Local energies of the spin-½ XXZ sawtooth chain

Each cell n ∈ ℤ has spins aₙ and bₙ of length ½ (ħ = 1), and

H = Σₙ [aˣₙbˣₙ + aʸₙbʸₙ + bˣₙaˣₙ₊₁ + bʸₙaʸₙ₊₁ + 3 (aᶻₙbᶻₙ + bᶻₙaᶻₙ₊₁ + aᶻₙaᶻₙ₊₁) + aˣₙaˣₙ₊₁ + aʸₙaʸₙ₊₁].

Bound the ground-state energy per cell, e, by Barta's inequality with Jastrow functions.

Bounds are rounded outwards (lower ones down, upper ones up), but a fraction's decimal after ≈ is rounded to the nearest. Gaps come from the printed bounds.

No pattern of turns by π about z, repeating every one or two cells, makes all off-diagonal elements negative. So replace each by minus its size, which gives an energy e′ ≤ e. The gaps below include e − e′. The ground state is then nonnegative, so for any ψ > 0, e′ is an average of the local energy Hψ/ψ per cell over configurations, and at least its minimum. A pattern lists the sites in the order a₁, b₁, a₂, … and repeats.

For ψ = 1 the local energy is 2.25 on ↑↑, −1.75 on ↑↓, 0.25 on ↑↑↑↓, 11/12 on ↑↑↑↑↑↓ and −5/12 on ↑↑↑↑↓↑, and a search of all patterns finds nothing lower than −1.75.

For ψ = Πₙ u^(2 (aᶻₙbᶻₙ + bᶻₙaᶻₙ₊₁)) v^(2 aᶻₙaᶻₙ₊₁), lowering aᶻₙ and raising bᶻₙ multiplies ψ by u^(−2bᶻₙ₋₁ + 2aᶻₙ₊₁) v^(−2aᶻₙ₋₁ − 2aᶻₙ₊₁); lowering bᶻₙ and raising aᶻₙ₊₁, by u^(−2aᶻₙ + 2bᶻₙ₊₁) v^(2aᶻₙ + 2aᶻₙ₊₂); lowering aᶻₙ and raising aᶻₙ₊₁, by u^(−2bᶻₙ₋₁ + 2bᶻₙ₊₁) v^(−2aᶻₙ₋₁ + 2aᶻₙ₊₂) (with the values before the move).

pattern | local energy | at u = 14/23, v = 2/3
↑↑ | 2.25 | 2.2500
↑↓ | −0.75 − u²v⁻² | −1.5836
↑↑↑↓ | 0.75 − 0.5v⁻² | −0.3750
↑↑↓↑ | −0.75 − v² | −1.1944
↑↑↓↓ | −0.75 − 0.5(u⁻²v² + v²) | −1.5720
↑↑↓↑↓↓ | −1.25 − (1/6)u⁻²v² − (1/3)u² | −1.5734

Each piece of the local energy depends on at most seven consecutive spins, so a configuration is a path through overlapping words, and the lowest is a cycle. The table shows a few, including the lowest from a search of them all, the pattern ↑↓, so e ≥ −3351/2116 ≈ −1.5836.

A matrix-product state of bond dimension 2 gives e ≤ −1.249999. Each row below optimizes one factor for every product of z components of its type and of even degree. Distances count places in the order above. The factors printed above were simplified, so a row of the same type can do better. A gap is the distance to −1.249999 as a fraction of |e| ≈ 1.249999.

products | factors | e ≥ | gap | some lowest patterns | time
pairs, distance ≤ 1 | 2 | −1.75 | 40% | ↓↑, ↑↑↓↓, ↑↓↓↑ | 0.01 s
pairs, distance ≤ 2 | 4 | −1.575 | 26% | ↑↓, ↓↑, ↑↑↓↓ | 0.02 s
pairs, distance ≤ 3 | 6 | −1.575 | 26% | ↑↓, ↓↑, ↑↑↓↓↑↓ | 0.03 s
pairs, distance ≤ 4 | 8 | −1.566 | 25% | ↑↑↓↓, ↑↓↓↑, ↑↑↑↑↓↓↓↓ | 0.08 s
pairs, distance ≤ 5 | 10 | −1.565 | 25% | ↑↓, ↑↑↓↓, ↑↓↓↑ | 0.2 s
pairs, distance ≤ 6 | 12 | −1.558 | 25% | ↑↓, ↓↑, ↑↑↓↓ | 1 s
degree ≤ 4, distance ≤ 3 | 8 | −1.575 | 26% | ↑↓, ↓↑, ↑↑↓↑↓↓ | 0.09 s
degree ≤ 4, distance ≤ 4 | 16 | −1.551 | 24% | ↑↓, ↓↑, ↑↑↓↓↑↓↓↑↑↓ | 0.2 s

So local energies and that state give −1.551 ≤ e ≤ −1.249999. The lower bound comes from the optimized factors of the row “degree ≤ 4, distance ≤ 4”, by a separate certificate that is not printed. For comparison, locally translation-invariant density matrices on eight spins give e ≥ −1.250001 (0.2 s). Altogether, with those density matrices, −1.250001 ≤ e ≤ −1.249999.